Branching on symmetry in a 2-RDM bound: 10 electrons in 8 orbitals of methyl isocyanate with its C1–N bond stretched to 2.25 Å

Methyl isocyanate (C₂H₃NO, SMILES CN=C=O, with its heavy atoms numbered from the left), with its C1–N bond stretched from 1.41 to 2.25 Å. Bond lengths in Å: N–C3 1.19; C3–O 1.16. We keep 10 electrons in 8 localized RHF/6-31G orbitals, and freeze the other 20. Filled in the mean field: 1 = σ(C3–O), 2 = sp(N), 3 = π(C3–O), 4 = π(N–C3), 5 = σ(C1–N–C3). Empty: 6 = σ*(C1–N), 7 = π*(N–C3–O), 8 = σ*(C3–O).

H = Σ h_pq E_pq + ½ Σ (pq|rs)(E_pq E_rs − δ_qr E_ps), where E_pq = a_p†a_q + b_p†b_q, and a and b annihilate up and down electrons. Our bounds are for this finite model, defined by these rounded integrals, with h_pq = h_qp, (pq|rs) = (qp|rs) = (rs|pq) and all others zero. Repulsion integrals under 15 were replaced by their mean field. All energies are in millihartree.
h11 = −5254, h22 = −4119, h33 = −3922, h44 = −4122, h55 = −3904, h66 = −2568, h77 = −3825, h88 = −3507, h12 = 2, h15 = 32, h16 = 16, h18 = 70, h25 = 131, h26 = 344, h28 = 44, h34 = −125, h37 = 104, h47 = −72, h56 = 647, h68 = 27
(11|11) = 905, (11|22) = 250, (11|33) = 656, (11|44) = 342, (11|55) = 303, (11|66) = 176, (11|77) = 510, (11|88) = 787, (22|22) = 674, (22|33) = 220, (22|44) = 510, (22|55) = 491, (22|66) = 378, (22|77) = 405, (22|88) = 258, (33|33) = 677, (33|44) = 284, (33|55) = 250, (33|66) = 160, (33|77) = 433, (33|88) = 614, (44|44) = 549, (44|55) = 468, (44|66) = 305, (44|77) = 476, (44|88) = 349, (55|55) = 493, (55|66) = 365, (55|77) = 406, (55|88) = 310, (66|66) = 551, (66|77) = 251, (66|88) = 180, (77|77) = 527, (77|88) = 506, (88|88) = 738
(13|13) = 78, (17|17) = 25, (18|18) = 176, (24|24) = 57, (25|25) = 66, (26|26) = 51, (27|27) = 34, (34|34) = 15, (37|37) = 96, (38|38) = 34, (45|45) = 21, (47|47) = 126, (56|56) = 83, (78|78) = 41
(11|16) = −16, (11|18) = −92, (11|25) = −41, (11|28) = −19, (11|34) = 35, (11|37) = 61, (11|47) = −116, (11|56) = −49, (22|18) = 31, (22|26) = −105, (22|28) = 26, (22|34) = −28, (22|37) = −63, (22|47) = 140, (22|56) = −91, (22|68) = −16, (33|18) = −128, (33|25) = −28, (33|28) = −16, (33|37) = 133, (33|47) = −80, (33|56) = −39, (44|18) = 52, (44|25) = −21, (44|26) = −72, (44|37) = −75, (44|47) = 74, (44|56) = −101, (55|18) = 44, (55|26) = −55, (55|37) = −60, (55|47) = 69, (55|56) = −86, (66|18) = 15, (66|25) = 63, (66|37) = −32, (66|47) = 66, (66|56) = 56, (77|18) = 35, (77|25) = −31, (77|26) = −50, (77|34) = 20, (77|37) = −35, (77|47) = −28, (77|56) = −83, (88|18) = −75, (88|25) = −40, (88|28) = −17, (88|34) = 31, (88|37) = 55, (88|47) = −110, (88|56) = −52
(13|38) = −23, (13|48) = 16, (13|78) = −44, (14|78) = −16, (17|38) = −23, (17|78) = 18, (18|34) = 22, (18|37) = −98, (18|47) = −17, (24|27) = 41, (24|46) = −15, (25|47) = 17, (26|47) = −37, (26|56) = 51, (34|37) = −16, (34|47) = −37, (37|56) = 15, (47|56) = −25, (48|78) = −19

We want a narrow window on the energy E of the lowest singlet. Does symmetry help more than further positivity conditions? The variational 2-RDM (two-electron reduced density matrix) lower bound, or bootstrap, is a semidefinite program. Its unknowns are the one- and two-body moments (expectation values), and it minimizes ⟨H⟩ under conditions that the true state meets. The moments that it finds, the minimizer, need not be those of any state. They can be taken real, and averaged over spin rotations and the changes of orbitals' signs that leave H unchanged. We start with the sum rules ⟨N⟩ = 10, ⟨E_pq N⟩ = 10⟨E_pq⟩ and ⟨S²⟩ = 0, and with ⟨O†O⟩ ≥ 0 for every O that removes two electrons (the P condition), adds two (Q) or moves one (G). Our plan from the start is to branch on a symmetry. In the first step we compare that with some cheap conditions, and then we set a target for the gap. At each later step we try further conditions, going on to larger ones, up to a limit, if none gains much. We shortlist them by their results, and from that list keep the cheapest that meets the target, or else the cheapest that gains at least three quarters as much as the best.

For orbital 1, say, α1 = a1†a1, β1 = b1†b1, α1′ = 1 − α1, n1 = E11, m1 = 2 − n1, S1 is its spin, and z1, s1 and d1 project on zero, single and double occupation. A configuration lists the number of electrons in each orbital. The upper bound comes from a trial state, here the lowest singlet eigenvector, at −24790.857. Its main configurations, with their weights rounded down, are 22222000 93.9%, 22220200 1.2%, 22202020 1.1%, 21221200 0.65%, 22022020 0.48%, 12122011 0.47%. Numbers are computed in floating point unless they are called proved. Proved bounds are rounded outwards. Unproved energies and gains can be off by 1 in their last digit, as we round them so that they add up. Working uses the printed numbers, an expectation value given without working uses the unrounded moments, and a 0 may be a small number rounded.

Step 1. P, Q and G give −24799.780, which leaves a gap of 8.923. We show a few of the moments, rounded, in units of 10⁻⁴. We mostly pick ones that differ a lot from the trial state's, or that a test below depends on.
moment | meaning | trial state | minimizer
d8 | σ*(C3–O) doubly occupied | 27 | 45
m3n6 | holes in π(C3–O) times electrons in σ*(C1–N) | 36 | 442
m4n6 | holes in π(N–C3) times electrons in σ*(C1–N) | 64 | 397
n6n7 | electrons in σ*(C1–N) times electrons in π*(N–C3–O) | 98 | 676
S3·S8 | spin correlation of π(C3–O) and σ*(C3–O) | 11 | 25
E74² | a pair from π(N–C3) to π*(N–C3–O) | −2122 | −2516
E71E83 | electrons from σ(C3–O) to π*(N–C3–O) and from π(C3–O) to σ*(C3–O) | −265 | −22
Against the trial state, the minimizer changes the terms of H that move no electrons by +11.96. Among the others, it saves most on moving a pair from π(N–C3) to π*(N–C3–O) (−4.97), then two electrons from σ(C3–O) and π(C3–O) to π*(N–C3–O) and σ*(C3–O) (−3.83), then a pair from σ(C3–O) to σ*(C3–O) (−1.64).
With K = n6 + n7 + n8 electrons excited, ⟨K(K − 1)⟩/⟨K⟩ would be 1 for double excitations alone. It is 1.01 in the trial state and 2.10 in the minimizer, whose excitations come in larger bunches.

To find the numbered tests, we scan thousands of simple inequalities at the minimizer, and pick a few that it breaks, favouring short ones with a large estimated gain.

(1) W = S1·S8 − S3·S8 vanishes unless σ*(C3–O) has an unpaired electron. If only orbital 1 has one too, W ≥ −¾, and if only 3 has, W ≥ −¼. If both have, W is 0 in the quartet and ±½√3 in the doublets. So, rounding down, W ≥ −⅞ s8.
⟨⅞ s8 + S1·S8 − S3·S8⟩ = ⅞(46) + (−39) − 25 = −23.75, which is impossible. The trial state gives 1.3.

Erdahl's T1 condition is ⟨O†O + OO†⟩ ≥ 0 for any sum O of products of three annihilators. The three-body terms cancel. T2 is like T1, but for products of a creator followed by two annihilators. Braces limit O to some orbitals. Three sets in braces give the orbitals for each of O's three factors. Doublet or quartet limits O to that spin. We can ask that a few orbitals have a positive reduced density matrix, with only the electron numbers and spins that the other orbitals can complete. Its higher moments are new unknowns, shared with any other condition on those orbitals.
A condition's cost is its number of Lagrange multipliers: one for an equation or inequality, and r(r + 1)/2 for each spin block with r rows, which makes 6304 for P, Q and G. Its least eigenvalue is that of its matrix at the current minimizer, in the moments' units, with a row for each distinct product of operators. Its gain is the rise in the bound when we add it and solve again. A density matrix has a row for each allowed state. Higher moments are chosen to make the least eigenvalue as large as possible, even where kept conditions share them.
To search for good orbitals for a type of condition, we estimate the gains of many choices, solve with up to three of the most promising, and list the best. Other candidates may just take the orbitals of a numbered test. In all we solve with 9 conditions, and list 5.
condition | cost | least eigenvalue | gain
(1) alone | 1 | – | 0.342
T2 on {3,4,7}†{3,4}{3,4,7} | 345 | −50 | 0.667
doublet T1 on {1,3,4}{1,3,7}{3,4,7,8} | 595 | −54 | 2.549
T1 on {1,3,4,7,8} | 875 | −59 | 3.505
density matrix of {1,3,7,8} | 902 | −0.89 | 2.670

Now consider symmetry. Every term of H changes the number of electrons in {3,4,7} by an even amount, so an eigenstate can be taken to have a definite parity there, which is that of the number of singly occupied orbitals.
{3,4,7} is even in the trial state, which requires four inequalities. The minimizer does worst on −s3 + s4 + s7 ≥ 0, with ⟨−s3 + s4 + s7⟩ = −143 + 64 + 93 = 14, which passes this test.

We can add the density matrix of such a set with both parities, or branch: solve once with only its even states and once with only its odd ones, and take the lower of the two bounds.
orbitals | both parities | even | odd | gain
{3,4,7} | −24798.613 | −24798.104 | −24663.498 | 1.676
As planned, we branch on {3,4,7}, which gains less than the best of the conditions above, even though we put a low cap on their cost. The density matrix with both parities already gives 1.167 of that gain. Adding all of T1 instead would gain 5.435 at a cost of 15792. The odd branch is already above the trial state, so only the even one needs more work, and its gap is 7.247. We set a target of 1. From now on, a density matrix keeps only the states that can occur in that branch.

Step 2.
moment | meaning | trial state | minimizer
m1m4 | holes in σ(C3–O) times holes in π(N–C3) | 4 | 110
m3n6 | holes in π(C3–O) times electrons in σ*(C1–N) | 36 | 398
n6n7 | electrons in σ*(C1–N) times electrons in π*(N–C3–O) | 98 | 612
S1·S7 | spin correlation of σ(C3–O) and π*(N–C3–O) | 11 | 26
E74² | a pair from π(N–C3) to π*(N–C3–O) | −2122 | −2303
⟨K(K − 1)⟩/⟨K⟩ is 2.00, against 1.01 in the trial state.

The negative eigenvalues of the whole T1 matrix, over spin orbitals, add up to −1098 in those units, with most weight on products of the orbitals 366 (11%), 138 (10%), 378 (7%) and 178 (6%). Those of T2 add up to −8707, led by 5†36 (4%), 2†36 (2%), 6†57 (2%) and 4†18 (2%).

(2) The spin of π*(N–C3–O) can couple to σ(C3–O) only while that holds one electron, and S1·S7 is −¾ in a singlet and ¼ in a triplet. So S1·S7 ≤ ¼ s1.
⟨¼ s1 − S1·S7⟩ = ¼(55) − 26 = −12.25, which is impossible. The trial state gives 2.7.

(3) X = α4′ + α8 − α1′ takes integer values, so X(X − 1) ≥ 0.
⟨½X(X − 1)⟩ = ⟨α1′ − α1′α4′ − α1′α8 + α4′α8⟩ = 60 − 28 − 57 + 6 = −19, which is impossible. The trial state gives 2.5.

T2′ extends T2 by letting each of its two squares add its own single annihilators, on any of the same orbitals, to O.
We solve with 14 conditions, and list 9.
condition | cost | least eigenvalue | gain
density matrix of {1,7} | 15 | −6.1 | 0.166
(2) for every choice of orbitals | 56 | – | 0.404
density matrix of {1,4,8} | 105 | −1.6 | 1.015
T1 on {1,3,7,8} | 220 | −24 | 2.154
T2′ on {4,7,8}†{8}{1,3} | 274 | −23 | 1.487
quartet T2 on {2,3,5,6} | 300 | −57 | 0.648
T2′ on {1,4,8} | 606 | −24 | 1.001
T1 on {1,3,4,7,8} | 875 | −25 | 2.557
T2 on {2,3,4,5,7}†{2,5,6}{2,5,6} | 1155 | −65 | 0.846
We keep T1 on {1,3,7,8}, and the gap falls to 5.093.

Step 3.
moment | meaning | trial state | minimizer
z2 | sp(N) empty | 19 | 42
m1m4 | holes in σ(C3–O) times holes in π(N–C3) | 4 | 66
m3n6 | holes in π(C3–O) times electrons in σ*(C1–N) | 36 | 362
n6n7 | electrons in σ*(C1–N) times electrons in π*(N–C3–O) | 98 | 570
E73² | a pair from π(C3–O) to π*(N–C3–O) | −1410 | −1598
⟨K(K − 1)⟩/⟨K⟩ is 1.95, against 1.01 in the trial state.

The negative eigenvalues of T1 add up to −935, led by 366 (13%), 477 (5%), 377 (4%) and 266 (4%). Those of T2 add up to −8054, led by 5†36 (4%), 2†36 (2%), 6†57 (2%) and 6†56 (2%).

(4) This tests the amplitude for moving an electron from π(C3–O) to π(N–C3) with the T2 operators u = a4†a1a8, v = a3†a1a8 and w = b1†b3a8, writing (u,v) for ⟨u†v + vu†⟩.
(u,u) = ⟨α1α4′α8 + α1′α4α8′⟩ = ⟨α1′ − α1′α4′ − α1′α8 + α4′α8⟩ = 56 − 19 − 55 + 13 = −5, which is already impossible
(v,v) = ⟨α1α3′α8 + α1′α3α8′⟩ = ⟨α1′ − α1′α3′ − α1′α8 + α3′α8⟩ = 56 − 12 − 55 + 20 = 9
(w,w) = ⟨β1′β3α8 + β1β3′α8′⟩ = ⟨β3′ − β1′β3′ + β1′α8 − β3′α8⟩ = 127 − 12 + 31 − 28 = 118
(u,v) = ⟨a4†a3α1′ − a4†a3α8⟩ = 7 − (−3) = 10
(u,w) = ⟨a4†b3†b1a1⟩ = 0
(v,w) = ⟨a3†b3†b1a1⟩ = 23
For O = 7u − 4v + w, (O,O) = 49(−5) + 16(9) + 118 − 56(10) + 14(0) − 8(23) = −727, which is impossible. The trial state gives 206.

(5) X = β2′ + β5′ + α6 − α2′ − α5′ takes integer values, so X(X − 1) ≥ 0.
⟨½X(X − 1)⟩ = ⟨α2′ + α5′ − α2′β2′ + α2′α5′ − β2′α5′ − α2′β5′ + β2′β5′ − α2′α6 + β2′α6 − α5′β5′ − α5′α6 + β5′α6⟩ = 99 + 223 − 42 + 4 − 39 − 39 + 4 − 97 + 72 − 149 − 222 + 176 = −10, which is impossible. The trial state gives 0.3.

We solve with 27 conditions, and list 12. From a long list like this one we also drop some at random, but never the best of all.
condition | cost | least eigenvalue | gain
(5) alone | 1 | – | 0.052
(4) with any coefficients | 6 | −11 | 0.142
density matrix of {2,5,6} | 105 | −0.77 | 0.281
density matrices of {1,3,8}, {1,4,7}, {1,4,8} and {2,5,6} | 420 | −0.84 | 0.650
density matrix of {1,3,4,8} | 868 | −0.47 | 0.536
density matrix of {2,5,6,7} | 875 | −2.1 | 0.990
T1 on {1,3,4,7,8} | 875 | −12 | 0.403
T2′ on {3,4,5,7}†{2,5,6}{2,5,6} | 1254 | −60 | 0.647
T1 on {1,2,3,4,7,8} | 2695 | −19 | 0.971
T2′ on {2,3,5,6,7}†{5,6}{2,3,5,6} | 2810 | −78 | 0.503
quartet T2 on {2,3,5,6,7}†{2,4,5,6,7,8}{3,4,5,6,7,8} | 5565 | −65 | 1.184
T1 on {2,3,4,5,6,7,8} | 6958 | −75 | 1.429
The last addition has cut the gain of T1 on {1,3,4,7,8} from 2.557 to 0.403. We keep quartet T2 on {2,3,5,6,7}†{2,4,5,6,7,8}{3,4,5,6,7,8}, and the gap falls to 3.909.

Step 4.
moment | meaning | trial state | minimizer
m1m4 | holes in σ(C3–O) times holes in π(N–C3) | 4 | 59
m3n8 | holes in π(C3–O) times electrons in σ*(C3–O) | 65 | 99
n6n7 | electrons in σ*(C1–N) times electrons in π*(N–C3–O) | 98 | 290
n6n8 | electrons in σ*(C1–N) times electrons in σ*(C3–O) | 7 | 131
E72² | a pair from sp(N) to π*(N–C3–O) | −332 | −708
Against the trial state, the minimizer changes the terms of H that move no electrons by +7.23. Among the others, it saves most on moving a pair from sp(N) to π*(N–C3–O) (−1.28), then a pair from π(C3–O) to π*(N–C3–O) (−1.24), then a pair from σ(C3–O) to σ*(C3–O) (−1.08).
⟨K(K − 1)⟩/⟨K⟩ is 1.49, against 1.01 in the trial state.

The negative eigenvalues of T1 add up to −379, led by 478 (11%), 377 (7%), 138 (7%) and 477 (7%). Those of T2 add up to −3293, led by 4†46 (2%), 1†47 (2%), 4†47 (2%) and 4†26 (2%).

(6) This tests the amplitude for moving an electron from π(C3–O) to π(N–C3) with the T1 operators u = a1b3a8, v = a1b4a8 and w = b1a3a8.
(u,u) = ⟨α1β3α8 + α1′β3′α8′⟩ = ⟨α8 + α1′β3′ − α1′α8 − β3′α8⟩ = 63 + 24 − 54 − 29 = 4
(v,v) = ⟨α1β4α8 + α1′β4′α8′⟩ = ⟨α8 + α1′β4′ − α1′α8 − β4′α8⟩ = 63 + 12 − 54 − 17 = 4
(w,w) = ⟨β1α3α8 + β1′α3′α8′⟩ = ⟨α8 + β1′α3′ − β1′α8 − α3′α8⟩ = 63 + 24 − 31 − 21 = 35
(u,v) = ⟨−b4†b3α1′ + b4†b3α8⟩ = −1 + (−6) = −7
(u,w) = ⟨−a1†b3†b1a3⟩ = −12
(v,w) = ⟨−a1†b4†b1a3⟩ = −6
For O = 4u + 3v + 2w, (O,O) = 16(4) + 9(4) + 4(35) + 24(−7) + 16(−12) + 12(−6) = −192, which is impossible. The trial state gives 51. Mixing in 192/243 ≈ 79% of the trial state would repair it, so alone it can close at most that much of the gap.

(7) This tests the spins and occupations of σ(C3–O), π(N–C3) and σ*(C3–O) with the T2 operators u = a4†a1a8, v = a3†a1a8, w = b4†a1b8 and x = b4†b1a8.
(u,u) = ⟨α1α4′α8 + α1′α4α8′⟩ = ⟨α1′ − α1′α4′ − α1′α8 + α4′α8⟩ = 57 − 18 − 54 + 12 = −3, which is already impossible
(v,v) = ⟨α1α3′α8 + α1′α3α8′⟩ = ⟨α1′ − α1′α3′ − α1′α8 + α3′α8⟩ = 57 − 11 − 54 + 21 = 13
(w,w) = ⟨α1β4′β8 + α1′β4β8′⟩ = ⟨α1′ − α1′β4′ − α1′β8 + β4′β8⟩ = 57 − 12 − 31 + 12 = 26
(x,x) = ⟨β1β4′α8 + β1′β4α8′⟩ = ⟨β1′ − β1′β4′ − β1′α8 + β4′α8⟩ = 57 − 18 − 31 + 17 = 25
(u,v) = ⟨a4†a3α1′ − a4†a3α8⟩ = 7 − (−3) = 10
(u,w) = ⟨a4†b8†b4a8⟩ = −5
(u,x) = ⟨a1†b4†b1a4⟩ = −6
(v,w) = ⟨a8†b4†b8a3⟩ = −4
(v,x) = ⟨a1†b4†b1a3⟩ = 6
(w,x) = ⟨−a1†b8†b1a8⟩ = −23
For O = 3u − v + w + x, (O,O) = 9(−3) + 13 + 26 + 25 − 6(10) + 6(−5) + 6(−6) − 2(−4) − 2(6) + 2(−23) = −139, which is impossible. The trial state gives 34.

We solve with 11 conditions, and list 8.
condition | cost | least eigenvalue | gain
(6) alone | 1 | – | 0.069
(6) with any coefficients | 6 | −6.9 | 0.085
density matrix of {1,3,4,8} | 868 | −0.47 | 0.654
T2′ on {1,3,4,7,8}†{7,8}{1,4,7,8} | 2810 | −17 | 0.459
T2′ on {1,3,4,8} | 2928 | −20 | 0.349
T1 on {2,3,4,5,6,7,8} | 6958 | −15 | 0.461
all of T1 | 15792 | −17 | 1.111
T2′ on {1,2,3,4,7,8}†{3,4,7,8}{1,2,3,4,7} | 23271 | −26 | 1.091
We keep all of T1, and the gap falls to 2.798.

Step 5. The unit is now 10⁻⁵.
moment | meaning | trial state | minimizer
z1 | σ(C3–O) empty | 250 | 278
n6n7 | electrons in σ*(C1–N) times electrons in π*(N–C3–O) | 982 | 2374
S1·S3 | spin correlation of σ(C3–O) and π(C3–O) | −159 | −186
S4·S6 | spin correlation of π(N–C3) and σ*(C1–N) | 0 | −216
E71E83 | electrons from σ(C3–O) to π*(N–C3–O) and from π(C3–O) to σ*(C3–O) | −2652 | −1974
⟨K(K − 1)⟩/⟨K⟩ is 1.36, against 1.01 in the trial state.

The negative eigenvalues of T2 add up to −13374, led by 4†46 (3%), 4†47 (3%), 3†47 (2%) and 3†37 (2%).

(8) W = 8 S1·S8 + 5 S1·S3 vanishes unless σ(C3–O) has an unpaired electron. If only orbital 8 has one too, W ≥ −6, and if only 3 has, W ≥ −15/4. If both have, W is 13/4 in the quartet and −27/4 or ¼ in the doublets. So W ≥ −(27/4) s1.
⟨(27/4) s1 + 8 S1·S8 + 5 S1·S3⟩ = (27/4)(531) + 8(−358) + 5(−186) ≈ −210, which is impossible. The trial state gives 34.

(9) This tests the amplitude for moving two electrons from σ(C3–O) and π*(N–C3–O) to π(C3–O) and σ*(C3–O) with the T2 operators u = b1†a1a8, v = b3†a1a7, w = b4†a1a4 and x = b4†a4a8.
(u,u) = ⟨α1β1′α8 + α1′β1α8′⟩ = ⟨α1′ − α1′β1′ − α1′α8 + β1′α8⟩ = 27
(v,v) = ⟨α1β3′α7 + α1′β3α7′⟩ = ⟨α1′ − α1′β3′ − α1′α7 + β3′α7⟩ = 870
(w,w) = ⟨α1α4β4′ + α1′α4′β4⟩ = ⟨β4′ + α1′α4′ − α1′β4′ − α4′β4′⟩ = 433
(x,x) = ⟨α4β4′α8 + α4′β4α8′⟩ = ⟨α4′ − α4′β4′ − α4′α8 + β4′α8⟩ = 401
(u,v) = ⟨−a8†b3†b1a7⟩ = −196
(u,w) = ⟨−a8†b4†b1a4⟩ = −21
(u,x) = ⟨−a1†b4†b1a4⟩ = 43
(v,w) = ⟨−a7†b4†b3a4⟩ = −71
(v,x) = 0
(w,x) = ⟨a8†a1α4′ − a8†a1β4′⟩ = 21
For O = 10u + 2v + w − x, (O,O) = 100(27) + 4(870) + 433 + 401 + 40(−196) + 20(−21) − 20(43) + 4(−71) − 4(0) − 2(21) = −2432, which is impossible. The trial state gives 841. So alone it can close at most 2432/3273 ≈ 74% of the gap.

We solve with 8 conditions, and list 7.
condition | cost | least eigenvalue | gain
(9) alone | 1 | – | 0.049
density matrix of {1,3,8} | 105 | −1.3 | 0.080
(8) for every choice of orbitals | 336 | – | 0.037
T2 on {2,4,5,6}†{2,4,6,7}{4,5,6,7} | 5098 | −99 | 0.185
T2′ on {2,4,5,6,7} | 10455 | −168 | 0.577
T2′ on {1,2,3,4,7,8}†{3,4,7,8}{1,2,3,4,7} | 23271 | −110 | 0.365
T2′ on {2,3,4,5,6,7}†{2,3,4,6}{3,4,5,6,7} | 23271 | −318 | 1.017
We keep T2′ on {2,3,4,5,6,7}†{2,3,4,6}{3,4,5,6,7}, and the gap falls to 1.781.

Step 6.
moment | meaning | trial state | minimizer
z1 | σ(C3–O) empty | 250 | 279
m1n6 | holes in σ(C3–O) times electrons in σ*(C1–N) | 66 | 621
n6n8 | electrons in σ*(C1–N) times electrons in σ*(C3–O) | 66 | 641
E73² | a pair from π(C3–O) to π*(N–C3–O) | −14102 | −14775
E31E87 | electrons from σ(C3–O) to π(C3–O) and from π*(N–C3–O) to σ*(C3–O) | 1254 | 1375
⟨K(K − 1)⟩/⟨K⟩ is 1.22, against 1.01 in the trial state.

The negative eigenvalues of T2 add up to −6860, led by 1†18 (4%), 3†18 (3%), 3†17 (3%) and 7†38 (3%).

(10) This tests the amplitude for moving two electrons from σ(C3–O) and π*(N–C3–O) to π(C3–O) and σ*(C3–O) with the T2 operators u = b1†a1a8 and v = b3†a1a7.
(u,u) = ⟨α1β1′α8 + α1′β1α8′⟩ = ⟨α1′ − α1′β1′ − α1′α8 + β1′α8⟩ = 539 − 279 − 522 + 287 = 25
(v,v) = ⟨α1β3′α7 + α1′β3α7′⟩ = ⟨α1′ − α1′β3′ − α1′α7 + β3′α7⟩ = 539 − 217 − 160 + 685 = 847
(u,v) = ⟨−a8†b3†b1a7⟩ = −187
For O = 5u + v, (O,O) = 25(25) + 847 + 10(−187) = −398, which is impossible. The trial state gives 108.

A triangle inequality says that the probabilities of an occupation pattern on three spin orbitals and of its opposite have a nonnegative sum.
We solve with 7 conditions, and list 6.
condition | cost | least eigenvalue | gain
T2 on {1,3}†{1}{7,8} | 46 | −16 | 0.035
density matrix of {1,3,7,8} | 868 | −1.4 | 0.303
all triangle inequalities | 1120 | 3.2 | 0.000
T2′ on {1,2,3,7,8} | 10455 | −59 | 0.184
T2′ on {2,4,5,6,7} | 10455 | −3.0 | 0.015
T2 on {1,2,3,4,6,7,8}†{1,2,3,7,8}{1,2,3,4,5,7,8} | 59640 | −124 | 0.551
We keep T2 on {1,2,3,4,6,7,8}†{1,2,3,7,8}{1,2,3,4,5,7,8}, and the gap falls to 1.230.

We stop here, at our limit of six steps.

The bound falls short of the target. Without branching, the same additions and the density matrix of {3,4,7} with both parities would leave 1.245. For comparison, the even branch would leave 2.989 with all of T1 at a cost of 15792, or 0.202 with all of T2′ at a cost of 164856.

For the conditions that we kept, the Lagrange multipliers write H as a constant plus terms with nonnegative expectation values (a sum-of-squares certificate, too long to print). Rounding them and the trial state, checking in exact arithmetic and rounding the result outwards proves that the odd branch is at least −24663.499, and that −24792.088 ≤ E ≤ −24790.857.
Evaluating the certificate in the trial state shows where the remaining gap is, rounded so as to add up: 0.005 in P, 0.083 in Q, 0.399 in G, 0.017 in the density matrix of {3,4,7}, 0.002 in quartet T2 on {2,3,5,6,7}†{2,4,5,6,7,8}{3,4,5,6,7,8}, 0.128 in all of T1, 0.328 in T2′ on {2,3,4,5,6,7}†{2,3,4,6}{3,4,5,6,7} and 0.268 in T2 on {1,2,3,4,6,7,8}†{1,2,3,7,8}{1,2,3,4,5,7,8}. The other condition has under 0.001.